An expectation value from energy bounds for a particle on the 3-sphere

(a) A particle on the unit 3-sphere has H = −∇² + V with V = −2 cos²θ + cos³θ (ħ²/2m = 1), where θ is the angle from a pole. E₀ is its lowest energy. Enclose ⟨cos²θ⟩₀, the average in the eigenstate of energy E₀.
(b) As in (a), with V = −2 cos²θ + 4 cos³θ.
(c) As in (a), with V = −2 cos²θ + 6 cos³θ.

Bounds are rounded outwards (lower ones down, upper ones up). Gaps and percentages come from the rounded numbers as printed.

(a) The ground state has no node, so work among functions of θ alone. Here ∇²ψ = ψ″ + 2ψ′ cot θ, with weight sin²θ. With c = cos θ ∈ [−1, 1], V = c³ − 2c².

If H + λO ≥ e, then E₀ + λ⟨O⟩₀ ≥ e. With an upper bound on E₀, each sign of λ bounds ⟨O⟩₀ from one side. Here O = c². Take ψ = 1 − c/4 + c²/4, so that ψ′ = (1/4 − c/2) sin θ. Averaging over the normalized measure, ⟨cⁿ⁺²⟩/⟨cⁿ⟩ = (n + 1)/(n + 4) and odd moments vanish, so ⟨c²⟩ = 1/4, ⟨c⁴⟩ = 1/8 and ⟨c⁶⟩ = 5/64. Then
  norm = ⟨c⁴/16 − c³/8 + 9c²/16 − c/2 + 1⟩ = 1/128 + 9/64 + 1 = 147/128
  kinetic = ⟨−c⁴/4 + c³/4 + 3c²/16 − c/4 + 1/16⟩ = −1/32 + 3/64 + 1/16 = 5/64
  potential = ⟨c⁷/16 − c⁶/4 + 13c⁵/16 − 13c⁴/8 + 2c³ − 2c²⟩ = −5/256 − 13/64 − 1/2 = −185/256
and E₀ ≤ (5/64 − 185/256)/(147/128) = −55/98 < −0.561.

For real W(θ), integrating ‖ψ′ + Wψ‖² by parts gives H = A†A + U, with A = d/dθ + W and U = V + div W − W², where div W = W′ + 2W cot θ. As A†A ≥ 0, H ≥ inf U, and a number lies under U if the difference can be written with no negative term.

With λ = 3/2, V becomes c³ − c²/2. For W = (3c/8) sin θ,
  div W = 3c²/2 − 3/8 and W² = 9c²/64 − 9c⁴/64
  U = 9c⁴/64 + c³ + 55c²/64 − 3/8
  U + 3/8 = 9c⁴/64 + c³ + 55c²/64 = c²(c + 1)(9c/64 + 55/64) ≥ 0
so H + (3/2)O ≥ −3/8 = −0.375. Hence ⟨O⟩₀ ≥ (−3/8 + 55/98)/(3/2) = 73/588 > 0.124.

With λ = −3/2, V becomes c³ − 7c²/2. For W = (c − 3/16) sin θ,
  div W = 4c² − 9c/16 − 1 and W² = −c⁴ + 3c³/8 + 247c²/256 − 3c/8 + 9/256
  U = c⁴ + 5c³/8 − 119c²/256 − 3c/16 − 265/256
  U + 17/15 = (c² + 5c/16 − 3/10)² + 3c²/80 + 157/19200 ≥ 0
so H − (3/2)O ≥ −17/15 > −1.134. Hence ⟨O⟩₀ ≤ (−17/15 + 55/98)/(−3/2) = 841/2205 < 0.382.

So 0.124 ≤ ⟨cos²θ⟩₀ ≤ 0.382, a gap of 96% of the observable's standard deviation (0.268). Numerically (uncertified) ⟨cos²θ⟩₀ ≈ 0.2908. On the same scale the lower bound misses it by 62%, and the upper by 34%.

(b) With c = cos θ ∈ [−1, 1], V = 4c³ − 2c².

Take ψ = 1 − c + c², so that ψ′ = (1 − 2c) sin θ. Averaging over the normalized measure, ⟨cⁿ⁺²⟩/⟨cⁿ⟩ = (n + 1)/(n + 4) and odd moments vanish, so ⟨c²⟩ = 1/4, ⟨c⁴⟩ = 1/8 and ⟨c⁶⟩ = 5/64. Then
  norm = ⟨c⁴ − 2c³ + 3c² − 2c + 1⟩ = 1/8 + 3/4 + 1 = 15/8
  kinetic = ⟨−4c⁴ + 4c³ + 3c² − 4c + 1⟩ = −1/2 + 3/4 + 1 = 5/4
  potential = ⟨4c⁷ − 10c⁶ + 16c⁵ − 14c⁴ + 8c³ − 2c²⟩ = −25/32 − 7/4 − 1/2 = −97/32
and E₀ ≤ (5/4 − 97/32)/(15/8) = −19/20 = −0.95.

With λ = 3, V becomes 4c³ + c². For W = (−3c²/5 − 2/5) sin θ,
  div W = −3c³ and W² = −9c⁶/25 − 3c⁴/25 + 8c²/25 + 4/25
  U = 9c⁶/25 + 3c⁴/25 + c³ + 17c²/25 − 4/25
  U + 4/25 = 9c⁶/25 + 3c⁴/25 + c³ + 17c²/25 = c²(c + 2/3)²[(9/25)(c − 2/3)² + 11/25] + (31/75)c²(c + 1) ≥ 0
so H + 3O ≥ −4/25 = −0.16. Hence ⟨O⟩₀ ≥ (−4/25 + 0.95)/3 = 79/300 > 0.263.

With λ = −3, V becomes 4c³ − 5c². For W = (13c/10 − 24/25) sin θ,
  div W = 26c²/5 − 72c/25 − 13/10 and W² = −169c⁴/100 + 312c³/125 + 1921c²/2500 − 312c/125 + 576/625
  U = 169c⁴/100 + 188c³/125 − 1421c²/2500 − 48c/125 − 2777/1250
  U + 71/30 = (c + 4/5)²[(5/3)(c − 9/25)² + 7c²/300] + (27/500)(c + 16/45)² ≥ 0
so H − 3O ≥ −71/30 > −2.367. Hence ⟨O⟩₀ ≤ (−71/30 + 0.95)/(−3) = 17/36 < 0.473.

So 0.263 ≤ ⟨cos²θ⟩₀ ≤ 0.473, a gap of 72% of the observable's standard deviation (0.291). Numerically (uncertified) ⟨cos²θ⟩₀ ≈ 0.3687. On the same scale the lower bound misses it by 36%, and the upper by 36%.

(c) With c = cos θ ∈ [−1, 1], V = 6c³ − 2c².

Take ψ = 1 − 2c + 2c², so that ψ′ = (2 − 4c) sin θ. Averaging over the normalized measure, ⟨cⁿ⁺²⟩/⟨cⁿ⟩ = (n + 1)/(n + 4) and odd moments vanish, so ⟨c²⟩ = 1/4, ⟨c⁴⟩ = 1/8 and ⟨c⁶⟩ = 5/64. Then
  norm = ⟨4c⁴ − 8c³ + 8c² − 4c + 1⟩ = 1/2 + 2 + 1 = 7/2
  kinetic = ⟨−16c⁴ + 16c³ + 12c² − 16c + 4⟩ = −2 + 3 + 4 = 5
  potential = ⟨24c⁷ − 56c⁶ + 64c⁵ − 40c⁴ + 14c³ − 2c²⟩ = −35/8 − 5 − 1/2 = −79/8
and E₀ ≤ (5 − 79/8)/(7/2) = −39/28 < −1.392.

With λ = 3, V becomes 6c³ + c². For W = (−7c²/8 − 11/16) sin θ,
  div W = −35c³/8 − 5c/16 and W² = −49c⁶/64 − 7c⁴/16 + 187c²/256 + 121/256
  U = 49c⁶/64 + 7c⁴/16 + 13c³/8 + 69c²/256 − 5c/16 − 121/256
  U + 13/25 = (c − 1/5)²[(c + 4/5)²[(49/64)(c − 3/5)² + 987/800] + (389/32000 − c/400)] + (2313c/400000 + 3287/400000) ≥ 0
so H + 3O ≥ −13/25 = −0.52. Hence ⟨O⟩₀ ≥ (−13/25 + 39/28)/3 = 611/2100 > 0.290.

With λ = −3, V becomes 6c³ − 5c². For W = (27c/20 − 13/10) sin θ,
  div W = 27c²/5 − 39c/10 − 27/20 and W² = −729c⁴/400 + 351c³/100 + 53c²/400 − 351c/100 + 169/100
  U = 729c⁴/400 + 249c³/100 + 107c²/400 − 39c/100 − 76/25
  U + 31/10 = (729/400)(c² + 166c/243 − 1/6)² + (397/16200)(c + 405/794)² + 381/127040 ≥ 0
so H − 3O ≥ −31/10 = −3.1. Hence ⟨O⟩₀ ≤ (−31/10 + 39/28)/(−3) = 239/420 < 0.570.

So 0.290 ≤ ⟨cos²θ⟩₀ ≤ 0.570, a gap of 95% of the observable's standard deviation (0.296). Numerically (uncertified) ⟨cos²θ⟩₀ ≈ 0.4359. On the same scale the lower bound misses it by 49%, and the upper by 45%.